Lower bounds from smaller clusters, for charges (−1, −1, −1, +3) of masses (10, 5, 5, 1) in a plane

Four point charges move in a continuous plane, with H = Σ pᵢ²/2mᵢ + Σᵢ<ⱼ qᵢqⱼ/rᵢⱼ and ħ = 1. Particles 1 to 4 have charges −1, −1, −1, +3 and masses 10, 5, 5, 1. E is the bottom of the spectrum, at zero total momentum, with identical particles symmetric in space. Labels such as 14 name groups of particles. Bound E by splitting H.

Bounds are rounded outwards (lower ones down, upper ones up). Gaps, and percentages of them, come from the printed numbers.

If H is split into pieces, E is at least the sum of their ground energies. An attraction −g/r with kinetic energy νk²/2, where the momentum k is conjugate to the separation, has the ground energy −2g²/ν. An isolated pair has ν = 1/mᵢ + 1/mⱼ:
attracting pairs | g | ν | energy alone
14 | 3 | 1.1 | −16.36
24, 34 | 3 | 1.2 | −15

Drop the repulsions (12, 13, 23) and divide each particle's kinetic energy equally among its attractions. Rounded down, the pairs get ν₁₄ = 13/30; ν₂₄ = ν₃₄ = 8/15, so E ≥ −2[9/(13/30) + 2 × 9/(8/15)] ≥ −109.04. Better, particle 4 gives 0.4 to 14, 0.3 to 24 and 0.3 to 34. Then ν₁₄ = ν₂₄ = ν₃₄ = 0.5, and E ≥ −2[3 × 9/0.5] = −108.00.

At zero total momentum p₁ can be eliminated, and any combination Σcₙpₙ with cⱼ − cᵢ = 1 (and c₁ = 0) is conjugate to the separation of i and j. A semidefinite program picks
k₁₄ = 0.4p₂ + 0.4p₃ + p₄, ν₁₄ = 0.702
k₂₄ = −0.49p₂ + 0.02p₃ + 0.51p₄, ν₂₄ = 0.762
k₃₄ = 0.02p₂ − 0.49p₃ + 0.51p₄, ν₃₄ = 0.762
To three decimals, Σνk² is 0.296p₂² + 0.296p₃² + 1.098p₄² + 0.195p₂·p₃ + 0.196p₂·p₄ + 0.196p₃·p₄, and twice the kinetic energy is 0.3p₂² + 0.3p₃² + 1.1p₄² + 0.2p₂·p₃ + 0.2p₂·p₄ + 0.2p₃·p₄. Unrounded, the latter minus the former is positive semidefinite. So E ≥ −2[9/0.702 + 2 × 9/0.762] ≥ −72.89.

A triple can also keep part of a repulsion. Each takes a positive part of the kinetic form, which fixes its three ν (rounded here, with their shares of the isolated values; the rest of each is spent in triples that lack that pair). Its energy is at least inf (hφ)/φ for its Hamiltonian h and any φ > 0 (Barta). Here log φ is a polynomial of 255 terms in compactified distances, and Bernstein expansions verify the infimum. With optimized shares:
124 (and likewise 134): potential −1.5/r₁₄ − 1.68/r₂₄ + 1/r₁₂, with ν₁₄ = 0.4876 (44%), ν₂₄ = 0.5903 (49%), ν₁₂ = 0.1018 (34%). Its pair 24 alone would have −9.563, and the triple is above −14.778, by a smaller φ of 107 terms.
234: potential −1.32/r₂₄ − 1.32/r₃₄ + 1/r₂₃, with ν₂₄ = 0.4378 (36%), ν₃₄ = 0.4378 (36%), ν₂₃ = 0.1069 (27%). Its pair 24 alone would have −7.960, and the triple is above −11.136.
So E ≥ −2 × 14.778 − 11.136 ≥ −40.70.

From above, 200 correlated Gaussians give E ≤ −36.85, in ball arithmetic. Relative to that energy:
pieces | E ≥ | gap | seconds
pairs, equal shares | −109.04 | 196% | –
pairs, tuned shares | −108.00 | 193% | –
pairs, mixed momenta | −72.89 | 98% | 0.02
triples | −40.70 | 10% | 120
Thus −40.70 ≤ E ≤ −36.85, from the row for triples. Triples close 89% of the gap that pairs leave.

The rest is uncertified. The triples' own trial energies add up to −39.93, so up to about 20% of their gap comes from bounding them, and the rest from the splitting. With the repulsions dropped, the best triples would give about −68.9. In the Gaussian state the repulsion is 14.4 (12, 13) and 6.42 (23), or 58% of the pairs' gap of 36.04. Each triple's mean in that state exceeds its bound. The last column is the loss, relative to |E|, of the best splitting without that triple and its copies.
triple | mean | excess, over all copies | loss without it
124 (×2) | −13.454 | 2.648 | 54%
234 | −9.943 | 1.193 | 20%

The relaxations' optimal ⟨1/r⟩, beside the Gaussian state's:
pairs | coupling | pairs' optimum | triples' optimum | Gaussians
12, 13 | +1 | dropped | 6.4 | 7.20
14 | −3 | 17.1 | 12 | 11.5
23 | +1 | dropped | 5.5 | 6.42
24, 34 | −3 | 15.7 | 10 | 10.0